Density-matrix bounds for AsBr₂ as the As–Br1 bond stretches, (7e, 6o)

The model geometry is C2v, with these bond lengths in Å: each As–Br 2.32. Angle: Br1–As–Br2 102°. From there As–Br1 is set to r = 2, 2.32, 2.8, 3.4, 3.9, 4.6 and 5.8 Å, the pieces moving rigidly. At each point H is the Coulomb Hamiltonian of 7 electrons in the 6 natural orbitals of a ²A″ CASSCF/def2-SVP solution, with 48 inner orbitals (34 a′, 14 a″) kept full. This finite model is defined by its integrals in double precision, and its lower bounds say nothing about the continuum.

Orbitals at 2.32 Å (Cs labels; main atomic weights):
1 (a′): mainly s; As 4s 77%, Br 4p 20%
2 (a′): σ(As–Br); Br 4p 70%, As 4p 28%
3 (a′): σ(As–Br); Br 4p 46%, As 4p 43%
4 (a″): As 4pπ
5 (a′): σ*(As–Br); As 4p 63%, Br 4p 30%
6 (a′): σ*(As–Br); As 4p 49%, Br 4p 35%

E(r) is H's lowest doublet eigenvalue, in millihartree (mEh) from −7378.170 hartree. The correlation energy will mean its depth below Φ, the high-spin determinant of these orbitals with most weight in that state. How do the lower bounds hold up along this path, and what do they prove about its shape?

Energy bounds are rounded outwards (lower ones down, upper ones up). The gaps and percentages that follow come from the printed numbers.

⟨H⟩ is linear in the one- and two-electron density matrices (the moments), so its minimum under conditions that every state obeys is a lower bound, here certified in interval arithmetic. The minimizing moments are called the optimum. With annihilators a, occupations n = a†a and their total N, ⟨B†B⟩ ≥ 0 for any linear combination B of monomials aa (D), a†a† (Q) or a†a (G). For aaa (T1) or a†aa (T2), the three-electron terms cancel in ⟨B†B + BB†⟩ ≥ 0. With S_z = S = 1/2, the sum rules are ⟨X(N↑ − 4)⟩ = ⟨X(N↓ − 3)⟩ = ⟨XS₊⟩ = 0 for X = 1 or a†a.

Full CI gives the trial state Ψ (²A″), which is numerically exact, so the gaps below are the lower bounds' own slack.
r | natural occupations | weight of Φ | correlation energy | E ≤
2 Å | 2.00 1.98 1.97 1.00 0.03 0.02 | 0.97 | 25.8 | 19.362
2.32 Å | 1.99 1.97 1.97 1.00 0.04 0.04 | 0.96 | 30.8 | −30.590
2.8 Å | 1.99 1.97 1.90 1.00 0.11 0.04 | 0.92 | 44.2 | −12.580
3.4 Å | 1.99 1.97 1.62 1.00 0.38 0.04 | 0.76 | 77.7 | 21.024
3.9 Å | 1.99 1.97 1.31 1.00 0.69 0.04 | 0.55 | 118 | 31.737
4.6 Å | 1.99 1.97 1.10 1.00 0.90 0.04 | 0.42 | 161 | 34.703
5.8 Å | 1.99 1.97 1.01 1.00 0.99 0.04 | 0.37 | 194 | 35.056
At 3.9 Å, 4.6 Å and 5.8 Å, Φ is a poor reference. It may lie well above the Hartree–Fock determinant, which would make the relative gaps there look smaller.

Lower bounds, with each gap as a share of the correlation energy:
r | DQ | DQG | DQG+T1 | DQG+T1+T2
2 Å | −2.5 (85%) | 17.17 (8.5%) | 18.928 (1.7%) | 19.356 (0.023%)
2.32 Å | −64.4 (110%) | −33.35 (9.0%) | −31.582 (3.2%) | −30.604 (0.045%)
2.8 Å | −51.6 (88%) | −15.72 (7.1%) | −13.929 (3.1%) | −12.616 (0.081%)
3.4 Å | −18.0 (50%) | 17.59 (4.4%) | 19.384 (2.1%) | 20.965 (0.076%)
3.9 Å | −5.2 (31%) | 28.79 (2.5%) | 30.373 (1.2%) | 31.695 (0.036%)
4.6 Å | −2.5 (23%) | 32.45 (1.4%) | 33.785 (0.57%) | 34.684 (0.012%)
5.8 Å | −3.0 (20%) | 33.067 (1.0%) | 34.251 (0.41%) | 35.045 (0.0057%)
mean seconds | 0.2 | 0.3 | 0.6 | 3.6

Next is the DQG optimum, uncertified. An eigenvalue is the least value of a condition's mean square over B with coefficients of norm 1 (– if above −10⁻⁵).
r | DQG gap | largest difference from Ψ's occupations | T1 eigenvalue | T2 eigenvalue | gap closed by T1
2 Å | 2.192 | 0.0042 | −0.0044 | −0.0068 | 80%
2.32 Å | 2.76 | 0.0043 | −0.0050 | −0.0064 | 64%
2.8 Å | 3.14 | 0.0065 | −0.0051 | −0.0078 | 57%
3.4 Å | 3.434 | 0.0062 | −0.0081 | −0.012 | 52%
3.9 Å | 2.947 | 0.016 | −0.0092 | −0.014 | 54%
4.6 Å | 2.253 | 0.018 | −0.0089 | −0.013 | 59%
5.8 Å | 1.989 | 0.0045 | −0.0086 | −0.013 | 60%

At 2.32 Å, Ψ has the leading weights |222100⟩ 0.963, |211111⟩ 0.012, |220102⟩ 0.0066 (digits are occupations of that point's natural orbitals, in order). The DQG optimum violates T1, for example on orbitals 3 [σ(As–Br)] and 4 [As 4pπ]. For B = a₄↓a₄↑a₃↓ (braces are anticommutators), {B†, B} = n₃↓n₄↑n₄↓ + (1−n₃↓)(1−n₄↑)(1−n₄↓) = 1 − n₃↓ − n₄↑ − n₄↓ + n₃↓n₄↑ + n₃↓n₄↓ + n₄↑n₄↓ has the rounded mean 0.000 in Ψ, but −0.002 in that optimum. Alone, this inequality gives E ≥ −33.31, closing 1.4% of the gap.

That optimum also violates T2, for example on orbitals 4 [As 4pπ] and 5 [σ*(As–Br)]. For B = a†₅↑a₄↓a₄↑, {B†, B} = n₄↑n₄↓(1−n₅↑) + (1−n₄↑)(1−n₄↓)n₅↑ = n₅↑ + n₄↑n₄↓ − n₄↑n₅↑ − n₄↓n₅↑ has the rounded mean 0.0000 in Ψ, but −0.0011 in that optimum. Alone, this inequality gains next to nothing.

At 3.4 Å, where the DQG gap is largest in mEh, Ψ has the leading weights |222100⟩ 0.756, |220120⟩ 0.150, |221110⟩ 0.072. The DQG optimum violates T2, for example on orbitals 2 [σ(As–Br2)], 3 [σ(As–Br1)], 5 [σ*(As–Br1)] and 6 [σ*(As–Br2)]. Take B₁ = a†₃↓a₆↓a₂↓ and B₂ = a†₅↑a₆↓a₂↑.
rounded mean of | Ψ | DQG
{B₁†, B₁} = n₂↓(1−n₃↓)n₆↓ + (1−n₂↓)n₃↓(1−n₆↓) = n₃↓ − n₂↓n₃↓ + n₂↓n₆↓ − n₃↓n₆↓ | 0.0020 | 0.0018
{B₂†, B₂} = n₂↑(1−n₅↑)n₆↓ + (1−n₂↑)n₅↑(1−n₆↓) | 0.0019 | 0.0000
{B₁†, B₂} = −[n₆↓ + (1−n₆↓)]a†₂↓a†₅↑a₃↓a₂↑ = −a†₂↓a†₅↑a₃↓a₂↑ | 0.0001 | 0.0044
In the last column B₂ has a mean square of about zero, which by Cauchy–Schwarz leaves no room for such a cross term. For B = B₁ − B₂, ⟨B†B + BB†⟩ = 0.0018 + 0.0000 − 2×0.0044 = −0.0070, against 0.0037 in Ψ. Alone, this 2×2 block gives E ≥ 17.65, closing 1.7% of the gap.

That optimum also violates T1, for example on orbitals 2 [σ(As–Br2)], 3 [σ(As–Br1)], 5 [σ*(As–Br1)] and 6 [σ*(As–Br2)]. Take B₁ = a₆↓a₃↓a₂↑ and B₂ = a₆↓a₅↑a₂↓.
rounded mean of | Ψ | DQG
{B₁†, B₁} = n₂↑n₃↓n₆↓ + (1−n₂↑)(1−n₃↓)(1−n₆↓) = 1 − n₂↑ − n₃↓ − n₆↓ + n₂↑n₃↓ + n₂↑n₆↓ + n₃↓n₆↓ | 0.0028 | 0.0021
{B₂†, B₂} = n₂↓n₅↑n₆↓ + (1−n₂↓)(1−n₅↑)(1−n₆↓) | 0.0021 | 0.0019
{B₁†, B₂} = [n₆↓ + (1−n₆↓)]a†₂↑a†₃↓a₅↑a₂↓ = a†₂↑a†₃↓a₅↑a₂↓ | −0.0001 | −0.0044
In the last column the cross term's size exceeds the Cauchy–Schwarz limit √(0.0021×0.0019) = 0.0020. For B = B₁ + B₂, ⟨B†B + BB†⟩ = 0.0021 + 0.0019 − 2×0.0044 = −0.0048, against 0.0047 in Ψ. Alone, this 2×2 block gives E ≥ 17.62, closing 0.9% of the gap.

At 5.8 Å, Ψ has the leading weights |222100⟩ 0.370, |220120⟩ 0.365, |221110⟩ 0.245. The DQG optimum violates T2, for example on orbitals 2 [σ(As–Br2)], 3, 5 [mixed] and 6 [σ*(As–Br2)]. Take B₁ = a†₅↓a₆↓a₂↓ and B₂ = a†₃↑a₆↑a₂↓.
rounded mean of | Ψ | DQG
{B₁†, B₁} = n₂↓(1−n₅↓)n₆↓ + (1−n₂↓)n₅↓(1−n₆↓) = n₅↓ − n₂↓n₅↓ + n₂↓n₆↓ − n₅↓n₆↓ | 0.0024 | 0.0027
{B₂†, B₂} = n₂↓(1−n₃↑)n₆↑ + (1−n₂↓)n₃↑(1−n₆↑) | 0.0030 | 0.0012
{B₁†, B₂} = −[n₂↓ + (1−n₂↓)]a†₃↑a†₆↓a₆↑a₅↓ = −a†₃↑a†₆↓a₆↑a₅↓ | 0.0000 | −0.0058
In the last column the cross term's size exceeds the Cauchy–Schwarz limit √(0.0027×0.0012) = 0.0018. For B = B₁ + B₂, ⟨B†B + BB†⟩ = 0.0027 + 0.0012 − 2×0.0058 = −0.0077, against 0.0054 in Ψ. Alone, this 2×2 block, the better of two tried, gives E ≥ 33.122, closing 2.8% of the gap.

One point's lower bound and another's upper bound enclose E(5.8 Å) − E(2.32 Å), which the trial energies put at 65.646.
conditions | at least | at most | width over that
DQG | 33.067 − (−30.590) = 63.657 | 35.056 − (−33.35) = 68.406 | 7.2%
DQG+T1 | 34.251 − (−30.590) = 64.841 | 35.056 − (−31.582) = 66.638 | 2.7%
DQG+T1+T2 | 35.045 − (−30.590) = 65.635 | 35.056 − (−30.604) = 65.66 | 0.038%
DQG proves that 2.32 Å is the lowest of these points in this orbital space, whereas DQ cannot rule out 2.8 Å.